How a Zeeman field on N7 polarizes the rest of aniline

Aniline, C₆H₇N, is the planar ring C(NH₂)–CH–CH–CH–CH–CH, numbered 1 to 6 in that order, with N7 on C1. The ring atoms lie on a circle in the yz plane, with z pointing from its centre to C1 and numbers increasing from +z towards +y, and outside bonds are radial (120° angles within substituents). Its bonds, and their symmetric copies, are C1–C2 = 1.41, C2–C3 = 1.39, C3–C4 = 1.40, C1–N7 = 1.38, N–H = 1.01 and C–H = 1.09 Å. Ĥ is the Coulomb Hamiltonian of 8 π electrons (42 more are frozen) in 7 orbitals: π₁² π₂² π₃² π₄² of Hartree–Fock (RHF) in cc-pVDZ, and the 3 virtual π combinations closest to the STO-3G space. Its rounded integrals define a finite-basis problem, not the continuum one. Energies are in Eh, with totals counted from E(RHF) = −285.754 Eh. The Fock levels are π₁ −0.527 (30% on N7), π₂ −0.437 (40% on N7), π₃ −0.332 (27% each on C2 and C6), π₄ −0.277 (29% on C4), π₅ 0.250 (27% each on C3 and C5), π₆ 0.265 (36% on C1) and π₇ 0.479 (19% on C1). Percentages are uncertified weights of orbitals on atoms and, below, of vectors in excitations i → a of the RHF determinant (only the largest are listed).

ψ is the lowest of 260 ¹A₁ states (in C₂v), with energy E₀. Let O_b be the π spin S_z on atom b, in Löwdin-orthogonalized projections of the valence STO-3G functions. Adding −εO_a to Ĥ, where a is N7, changes ⟨O_b⟩ by εR_b to first order. Bound R_b, first when b is C3. Bounds are rounded outwards. Widths are taken from the printed bounds; other table entries, intermediate steps and diagnostics use unrounded values.

As an exception, the self-response's ratio to the uncoupled one comes from the printed numbers. Its range is rounded outwards.

R_b = 2⟨f|K⁻¹|g⟩, where K = Ĥ − E₀, and f and g are O_aψ and O_bψ, both triplets. An untimed diagonalization, then verified, supplies ψ and the gap in K ⪰ Δ for each symmetry in which f has a part:
symmetry | states | lowest state | Δ | f consists of | ‖f‖ | ‖g‖ | ⟨f, g⟩
³A₁ | 290 | 52% π₄ → π₆ | 0.192 | 31% π₂ → π₆ and 23% π₁ → π₆ | 0.1839 | 0.2937 | 0.0017

For any x and y, with residuals r = f − Kx and s = g − Ky, J = ⟨f, y⟩ + ⟨x, s⟩ is off by ⟨r|K⁻¹|s⟩. As ‖2K⁻¹ − 1/Δ‖ ≤ 1/Δ, R_b lies in 2J + (⟨r, s⟩ ± ‖r‖‖s‖)/Δ (Barnsley–Robinson). With x = y = 0 this is (0.001746 ± 0.1839×0.2937)/0.192 ≈ [−0.28, 0.30]. Taking x = f/ω, with f's mean excitation energy ω = 0.436, and y likewise, gives 0.0219 + (0.001829 ± 0.04558×0.1438)/0.192 ≈ [−0.003, 0.066]. Later rows make J stationary in larger spaces: the span of O_cψ over all atoms c, or excitations of the determinant. Widths are relative to the uncertified R_b = 0.0394.
x and y | dimension | ms | 2J | centre shift | ± | R_b | relative width | R_a
x = y = 0 | 0 | 1 | 0 | 0.009 | 0.281 | [−0.28, 0.30] | 1470% | [0.00, 0.36]
x ∝ f, y ∝ g | 1 | 2 | 0.0219 | 0.0095 | 0.0341 | [−0.003, 0.066] | 175% | [0.155, 0.177]
span of all O_cψ | 4 | 2 | 0.0294 | 0.0125 | 0.0263 | [0.015, 0.069] | 137% | [0.163, 0.177]
singles | 7 | 2 | 0.029 | 0.024 | 0.181 | [−0.13, 0.24] | 939% | [0.13, 0.31]
up to doubles | 47 | 3 | 0.024 | 0.03 | 0.163 | [−0.11, 0.22] | 838% | [0.14, 0.29]
up to triples | 155 | 4 | 0.0393 | 0.0011 | 0.0119 | [0.028, 0.053] | 63% | [0.1664, 0.1764]
up to quadruples | 251 | 6 | 0.039 | 0.0022 | 0.0064 | [0.034, 0.048] | 36% | [0.1670, 0.1715]
up to quintuples | 287 | 6 | 0.0394314 | −0.0000095 | 0.0000119 | [0.039410, 0.039434] | 0.061% | [0.167453, 0.167483]

The 4 vectors made from the correlated ψ give an interval 6.1 times narrower than the 47 excitations of the determinant.

For all atoms, beside the uncertified sum over uncoupled RHF orbitals:
b | bonds from N7 | ⟨f, g⟩ | uncoupled | x ∝ f, y ∝ g | span of all O_cψ | up to quintuples | first of all the trial spaces to fix the sign
N7 | 0 | 0.0338 | 0.091 | [0.155, 0.177] | [0.163, 0.177] | [0.167453, 0.167483] | x ∝ f, y ∝ g
C1 | 1 | −0.0178 | −0.029 | [−0.050, 0.030] | [−0.014, 0.040] | [0.011136, 0.011203] | up to quadruples
C2, C6 | 2 | −0.0072 | −0.021 | [−0.112, −0.042] | [−0.116, −0.063] | [−0.086574, −0.086546] | x ∝ f, y ∝ g
C3, C5 | 3 | 0.0017 | −0.0004 | [−0.003, 0.066] | [0.015, 0.069] | [0.039410, 0.039434] | span of all O_cψ
C4 | 4 | −0.0051 | −0.018 | [−0.112, −0.032] | [−0.118, −0.057] | [−0.084379, −0.084343] | x ∝ f, y ∝ g

Alternation of the sign with the number of bonds provably fails at C1, C2, C3 and C4. The uncoupled estimate has the wrong sign at C1. By the best bounds on R_a, the self-response is 1.84 to 1.85 times the uncoupled one.